The transverse-field Ising model on a square prism, at Γ = 1

With Pauli matrices on 8 sites, H = C − Γ Σ Xᵢ and C = Σ J ZᵢZⱼ over 12 bonds:
J = 2 on 5–6, 5–8, 6–7, 7–8
J = −1 on 1–2, 1–4, 1–5, 2–3, 2–6, 3–4, 3–7, 4–8
Bound the lowest energy E₀.

Bounds are rounded outwards (lower ones down, upper ones up), and the values g(b) are rounded down before they are summed. Errors come from the printed bounds.

C is least, −12, in 4 configurations, such as {5,7} down, which frustrates 1–5, 3–7. So −12 − 8×1 = −20 ≤ E₀ ≤ −12. Give each site half of its bonds' energy, of size at most ½Σ|J|. Xᵢ anticommutes with that, so E₀ ≥ −4×√(1² + 1.5²) − 4×√(1² + 2.5²) ≥ −17.982. That ignores frustration. Sharing out only 0.55C, and bounding the rest by C's minimum, E₀ ≥ −0.45×12 − 4×√(1² + 0.825²) − 4×√(1² + 1.375²) ≥ −17.387.

No off-diagonal element is positive, so E₀ ≥ min Hψ/ψ over configurations, for any ψ > 0 (Barta). Take ψ = r^(C/2) with r = 0.722. If flipping site i raises C by 2bᵢ, then Hψ/ψ = Σ g(bᵢ) with g(b) = −b/2 − 0.722ᵇ, which is at least −2.697 at b = 5, −1.877 at 3, −1.222 at 1, −0.886 at −1, −1.157 at −3, −2.597 at −5. The worst configuration at each value of C:
C | configurations | down spins of the worst | Hψ/ψ
−12 | 4 | {5,7} | 2g(5) + 4g(3) + 2g(1) ≥ −15.346
−10 | 8 | {1,5,7} | 3g(5) + g(3) + 3g(1) + g(−1) ≥ −14.52
−8 | 10 | {1,3,5,7} | 4g(5) + 4g(−1) ≥ −14.332
−6 | 16 | {2,5,7} | g(5) + 4g(3) + 2g(−1) + g(−3) ≥ −13.134
−4 | 20 | {1,5} | g(5) + g(3) + 4g(1) + g(−1) + g(−3) ≥ −11.505
−2 | 40 | {1…5} | g(5) + g(3) + 3g(1) + 2g(−1) + g(−5) ≥ −12.609
0 | 60 | {} | 4g(3) + 4g(−3) ≥ −12.136
2 | 40 | {1,3,5} | g(5) + 2g(1) + 3g(−1) + g(−3) + g(−5) ≥ −11.553
4 | 20 | {2,3,4,5} | g(3) + g(1) + 4g(−1) + g(−3) + g(−5) ≥ −10.397
6 | 16 | {1} | g(3) + 2g(1) + 4g(−3) + g(−5) ≥ −11.546
8 | 10 | {1,2,3,4} | 4g(1) + 4g(−5) ≥ −15.276
10 | 8 | {1,2,3} | g(1) + 3g(−1) + g(−3) + 3g(−5) ≥ −12.828
12 | 4 | {1,3} | 2g(−1) + 4g(−3) + 2g(−5) ≥ −11.594
So Barta's bound is E₀ ≥ −15.346.

The eigenvector certifies −14.08130 ≤ E₀ ≤ −14.08129. It has mean X ≈ 0.51, and weight ≈ 0.48 on the 4 minima of C. Optimized Barta and Rayleigh bounds, with sizes counted after symmetry, and errors from that upper end relative to the 2.08129 that it gains below −12:
  log ψ ∝ C (1 parameter): −15.337 (60%) and −13.925 (7.5%)
  a weight per bond (3 parameters): −15.070 (48%) and −13.943 (6.6%)
  + ZᵢZⱼ at distance 2 (6 parameters): −14.328 (12%) and −14.062 (0.93%)
  + all ZᵢZⱼ (7 parameters): −14.248 (8.0%) and −14.065 (0.78%)
  + any function of each bᵢ (9 parameters): −14.156 (3.6%) and −14.070 (0.54%)
Minimizing ⟨H⟩ subject only to ⟨O†O⟩ ≥ 0 needs no enumeration. It gives −14.647 (27%; 23 moments) with O spanned by 1 and single Paulis, −14.613 (26%; 41 moments) with bond ZZ too and −14.0900 (0.42%; 201 moments, 0.1 s) with all bond strings.

The two simple lower bounds at other fields, each retuned, with wC shared out among the sites and the rest bounded by C's minimum:
Γ | w | anticommutation ≥ | r | Barta ≥ | E₀ ≤
0.25 | 0.15 | −13.35 | 0.55 | −12.47 | −12.11
3 | 1 | −29.04 | 0.8612 | −27.68 | −26.15
10 | 1 | −81.68 | 0.9518 | −81.28 | −80.60